The vorticity at which a superconducting ring nucleates in a non-uniform field

The linearized Ginzburg–Landau operator H = (−i∇ − A)² + 4r² acts on the continuum ring 1/2 < r < 1, with ∂ψ/∂r = 0 at r = 1/2 and ∂ψ/∂r = 0 at r = 1. The field is B = −2 + 8r², in the hole too, plus a line of 0.5 flux quanta at the centre, so A_φ = 0.5/r − r + 2r³. Which angular factor e^(imφ) has the lowest level E, and what is E?

Bounds, including those on the potential, are rounded outwards (lower ones down, upper ones up). Gaps come from the printed numbers.

The enclosed flux is Φ = 0.5 − r² + 2r⁴ quanta, and sector m has the potential (m − Φ)²/r² + 4r². Since 0.375 ≤ Φ ≤ 1.5, any m < 0 or m > 2 has a higher potential everywhere than the nearer of those two, and can't be lowest. Put r = 1/2 + ½x and call the radial function f(x). For f > 0 obeying the boundary conditions, a sector's lowest level lies within the range of Hf/f (Barta). When its numerator and denominator are expanded in x^j(1 − x)^(n − j), with n the larger degree, Hf/f is a weighted mean of the ratios of their coefficients. Numerical solutions suggest separating the sectors at 3.2.

The potential alone exceeds 4.2 for m = 2.

m = 1: Hf = [−(64 + 128x + 64x²)f″ − (64 + 64x)f′ + (41 + 64x + 56x² + 24x³ + 22x⁴ + 32x⁵ + 24x⁶ + 8x⁷ + x⁸)f]/(16 + 32x + 16x²), with f′(1) = 0 and f′(0) = 0.
  f = 28 − 2x² + x⁴, f′ = −4x + 4x³,
  Hf/f = (1404 + 2560x + 1230x² − 1248x³ − 479x⁴ + 912x⁵ + 684x⁶ + 184x⁷ + 2x⁸ + 16x⁹ + 22x¹⁰ + 8x¹¹ + x¹²)/(448 + 896x + 416x² − 64x³ − 16x⁴ + 32x⁵ + 16x⁶).
The ratios are 1404/448 ≈ 3.13, 19408/6272 ≈ 3.09, 122054/39840 ≈ 3.06, 460732/151936 ≈ 3.03, 1161019/387728 ≈ 2.99, 2056520/698016 ≈ 2.95, 2627140/909680 ≈ 2.89, 2444016/865408 ≈ 2.82, 1650404/596976 ≈ 2.76, 794688/291488 ≈ 2.73, 261808/95728 ≈ 2.73, 53760/19008 ≈ 2.83, 5296/1728 ≈ 3.06, all below 3.2.

m = 0: Hf = [−(64 + 128x + 64x²)f″ − (64 + 64x)f′ + (25 + 64x + 120x² + 88x³ + 38x⁴ + 32x⁵ + 24x⁶ + 8x⁷ + x⁸)f]/(16 + 32x + 16x²).
  f = 22 − 5x² + 2x³ + x⁴, f′ = −10x + 6x² + 4x³,
  Hf/f = (1190 + 2560x + 1107x² − 1278x³ − 635x⁴ + 568x⁵ + 634x⁶ + 180x⁷ + 4x⁸ + 40x⁹ + 35x¹⁰ + 10x¹¹ + x¹²)/(352 + 704x + 272x² − 128x³ + 64x⁵ + 16x⁶).
The ratios are 1190/352 ≈ 3.38, 16840/4928 ≈ 3.42, 107807/31248 ≈ 3.45, 412392/118752 ≈ 3.47, 1049128/301488 ≈ 3.48, 1869600/539200 ≈ 3.47, 2394228/697328 ≈ 3.43, 2223488/657888 ≈ 3.38, 1491136/450032 ≈ 3.31, 708544/218048 ≈ 3.25, 228784/71168 ≈ 3.21, 45824/14080 ≈ 3.25, 4416/1280 ≈ 3.45, all above 3.2.

So the ground state has m = 1. Polynomials fitted to flatten Hf/f about the numerical energies, checked exactly, for it and for m = 0, which lies about 0.464 higher:
degree | E ≥ | E ≤ | m = 0 level ≥ | ≤ | E's gap/splitting | seconds
3 | 2.68 | 3.46 | 3.16 | 3.87 | 1.7 | 0.02
4 | 2.84 | 2.99 | 3.29 | 3.47 | 0.32 | 0.02
6 | 2.9096 | 2.9107 | 3.3714 | 3.3762 | 0.0024 | 0.02
8 | 2.910137 | 2.910210 | 3.37365 | 3.37380 | 1.6e-4 | 0.03
11 | 2.9101719 | 2.9101734 | 3.37372610 | 3.37372681 | 3.2e-6 | 0.05

The candidate sectors' lowest levels are about 3.374 (m = 0), 2.910 (m = 1) and 6.026 (m = 2).

The lowest sector as B is scaled, with the flux line fixed:
factor | m | lower | upper
0.3 | 1 | 2.8976 | 2.8977
0.55 | 1 | 2.8799 | 2.8800
0.85 | 1 | 2.8911 | 2.8912
1 | 1 | 2.9101 | 2.9102
1.1 | 1 | 2.9277 | 2.9278
So E is lower at factor 0.55 than at 0.3, although the field is stronger.